Weighted clusters for the spin-1/2 J–Q model on a 1/6-depleted body-centred cubic lattice, J = (0.3, 0.6, 0.5, 1), Q = 2

Spins 1/2 sit on an infinite body-centred cubic lattice with 1/6 of its sites removed. Its 3D cell has five sites (A1, A2, B, C1, C2), and C1(−1,0,0) is C1 shifted by (−1,0,0) cells. Each cell's 16 bonds form four symmetry classes:
class 1, J₁ = 0.3: A1–C1, A1–C1(−1,0,0), A1–C1(0,1,0), A2–C2, A2–C2(1,0,0), A2–C2(0,−1,0) (making sheets)
class 2, J₂ = 0.6: A1–B, A1–B(−1,0,0), A1–B(−1,−1,0), A2–B, A2–B(0,−1,0), A2–B(−1,−1,0) (making sheets)
class 3, J₃ = 0.5: A1–C2(0,0,1), A2–C1(0,0,−1) (making dimers)
class 4, J₄ = 1: A1–C2, A2–C1 (making dimers)
H = Σ J Sᵢ·Sⱼ − Q Σ R counts each bond once, with Q = 2 and ħ = 1. Each cell has a term R on the rings A1–C1(−1,0,0)–A2(−1,0,0)–C2, A1–C1–A2–C2 and A1–C1(0,1,0)–A2(0,1,0)–C2. On a ring 1–2–3–4, R = Π₁₂Π₃₄ + Π₁₄Π₂₃, with the singlet projector Πᵢⱼ = 1/4 − Sᵢ·Sⱼ. Bound the ground-state energy per site, e.

Bounds are rounded outwards (lower ones down, upper ones up). Gaps and percentages come from the printed numbers.

Let c₁, c₂, c₃, c₄ be the means of ⟨S·S⟩ over each class and r that of ⟨R⟩ over the rings. Then e = 0.36 c₁ + 0.72 c₂ + 0.2 c₃ + 0.4 c₄ − 1.2 r. One bond has S·S = −3/4, 1/4 at total spin 0, 1, with levels −0.225, 0.075 in class 1; −0.45, 0.15 in class 2; −0.375, 0.125 in class 3; −0.75, 0.25 in class 4. R lies between 0 and 3/2. Term by term, e ≥ −(6/5) × 0.225 − (6/5) × 0.45 − (2/5) × 0.375 − (2/5) × 0.75 − (3/5) × 3 = −3.0600.

Any state bounds e from above. These repeat a unit along the given cell vectors, perhaps with commuting or disjoint gates on top, so that interval arithmetic can evaluate them on the infinite lattice.
optimized unit | repeated by | e ≤
five unentangled spins | (1,0,0) (0,1,0) (0,0,1) | −1.02 + 10⁻⁶
one 15-site cluster | (2,1,0) (1,2,0) (0,0,1) | −1.8583
one 15-site cluster joined by three 4-site gates | (1,1,−1) (1,0,1) (0,1,1) | −1.8773

For Anderson's cluster bound, spread one cell's total couplings, 1.8 for c₁, 3.6 for c₂, 1 for c₃, 2 for c₄ and −6 for r, over the matching terms in a cluster, to make an operator W. Averaged over its symmetry copies, ⟨W⟩ = 5e in the ground state, so e ≥ λ/5 for its lowest eigenvalue λ. The weights can be tuned, and other terms added with weights that cancel over equivalent places, since neither changes that average. These are five of 37 clusters tried with tuned weights, each the best trade-off of bound and simplicity in its size range, except III, picked as a weaker contrast:
I, a class-2 bond with six of its twelve neighbours: A1, B, C2, C2(0,0,1), A2, A2(0,1,0), C1, C1(0,1,0)
II, a class-2 bond with seven of its twelve neighbours: A1, B, C2, C2(0,0,1), A2, A2(0,1,0), C1(−1,0,0), C1, C1(0,1,0)
III, a square with six of its 16 neighbours: A1, C1, A2, C2, B, B(−1,−1,0), B(−1,0,0), B(0,−1,0), C1(0,0,−1), C2(0,0,1)
IV, A1 with its eight neighbours and four further sites: A1, C2, C2(0,0,1), A1(0,0,1), B, B(−1,0,0), B(−1,−1,0), C1, C1(−1,0,0), C1(0,1,0), A2, A2(−1,0,0), A2(0,1,0)
V, A1 with its eight neighbours and five further sites: A1, C2, C2(0,0,1), A1(0,0,1), B, B(−1,0,0), B(−1,−1,0), C1, C1(−1,0,0), C1(0,1,0), C2(0,0,2), A2, A2(−1,0,0), A2(0,1,0)

The table has certified lower bounds on e, with the number of free weights in brackets. The gap is from a row's best bound to the best trial state's energy, relative to 1.7273, that state's depth below the infinite-temperature energy −0.15.
cluster | sites | bonds by class | equal weights | tuned weights | added pair terms | added four-site terms | gap | seconds
I | 8 | 4+3+1+3 | −2.0228 | −1.9650 (3) | −1.9627 (4) | −1.9624 (10) | 4.9% | 0.2
II | 9 | 5+3+1+3 | −2.0103 | −1.9330 (4) | −1.9252 (9) | −1.9218 (52) | 2.6% | 1
III | 10 | 2+6+2+2 | −2.2064 | −2.2063 (1) | −2.2057 (4) | −2.2050 (19) | 19% | 0.4
IV | 13 | 6+9+1+5 | −1.9428 | −1.8932 (4) | −1.8923 (6) | −1.8922 (16) | 0.86% | 2
V | 14 | 6+9+2+5 | −1.9718 | −1.8932 (5) | −1.8923 (8) | not run | 0.87% | 2
On IV, tuned weights close 76% of the gap from −1.9428, added pair terms 1.4% and added four-site terms 0.15%. The 9 sites of II beat the 10 of III by 0.2832.

Number the sites of IV from 1 to 13. Each row's terms share its weight evenly.
for | terms | equal weight | mean in a ground state of that W | tuned weight
c₁ | 1–8, 1–9, 1–10 | 0.9 | −0.151 | 3.8
c₁ | 2–11, 2–12, 2–13 | 0.9 | −0.152 | −2
c₂ | 1–5, 1–6, 1–7 | 1.2 | −0.061 | 4
c₂ | 5–11, 5–13, 6–12, 6–13, 7–11, 7–12 | 2.4 | −0.095 | −0.4
c₃ | 1–3 | 1 | −0.058 | 1
c₄ | 1–2 | 0.4 | −0.666 | 8.2
c₄ | 3–4 | 0.4 | −0.736 | 0.2
c₄ | 8–11, 9–12, 10–13 | 1.2 | −0.708 | −6.4
r | 1–8–11–2, 1–9–12–2, 1–10–13–2 | −6 | 1.279 | −6
Equal weights let c₄ be −0.736 on 3–4 but −0.666 on the equivalent 1–2. Tuning gives these two terms the weights 0.20 and 8.2, and both means become −0.709 in a mixture of the tuned W's lowest states. For total Sᶻ = 1/2, 3/2, 5/2, 7/2, 9/2, W's lowest levels are −9.4664, −9.4664, −9.3357, −9.2063, −9.0509, and no other sector goes below the least of them. With these rounded weights, interval Cholesky factorization proves W ≥ −9.4665, so e ≥ −1.8933. The table's −1.8932 comes from a separate certificate, with the weights tuned to seven decimals.

That optimum still tells apart operators that the lattice makes equivalent. Added terms equalize the set below, the best of up to four tried, using one of the two further free weights.
added terms | mean beforehand | weight
S·S on 2–5, 2–6, 2–7 | 0.070 | −1.2
S·S on 5–8, 5–10, 6–9, 6–10, 7–8, 7–9 | 0.076 | 1.2
The nine earlier weights are now 3.1, −1.3, 3.1, 0.5, 1, 8.4, 0.3, −6.7, −6. With this rounding, W ≥ −9.4617, so e ≥ −1.8924, a gain of 0.0009. The table's −1.8923 comes from a separate certificate, with all six free weights tuned to seven decimals.

The best lower bound is the table's entry for IV with added four-site terms, whose certificate isn't printed. So −1.8922 ≤ e ≤ −1.8773, which is 0.8573 to 0.8722 below the unentangled state's −1.02. Diagonalizing 20 sites with periods (1,2,0) (1,0,1) (1,0,−1) gives an uncertified −1.8870.
uncertified mean | optimum of cluster IV | best trial state | difference × coefficient in e
c₁ | −0.1022 | −0.0827 | 0.0070
c₂ | −0.0714 | −0.0536 | 0.0128
c₃ | −0.0494 | −0.0067 | 0.0085
c₄ | −0.7102 | −0.7198 | −0.0038
r | 1.2583 | 1.2664 | −0.0097
The last column adds up to 0.0148, which differs from cluster IV's gap of 0.0149 owing to rounding.

Retuning cluster IV, without added terms, at other values of Q gives these bounds, beside some of its uncertified means:
Q | e ≥ | r
0.5 | −0.8125 | 1.05
1 | −1.1525 | 1.19
1.5 | −1.5183 | 1.24
2.5 | −2.2722 | 1.27
3 | −2.6531 | 1.27
4 | −3.4181 | 1.28
Used as a trial state at another Q, the original ground state has energy e + (−0.6 r)(Q − 2), which can't be below that row's bound. Since e ≤ −1.8773, Q = 4 gives r ≤ (−3.4181 + 1.8773)/(−1.2) ≤ 1.284 and Q = 1 gives r ≥ (−1.1525 + 1.8773)/0.6 ≥ 1.208.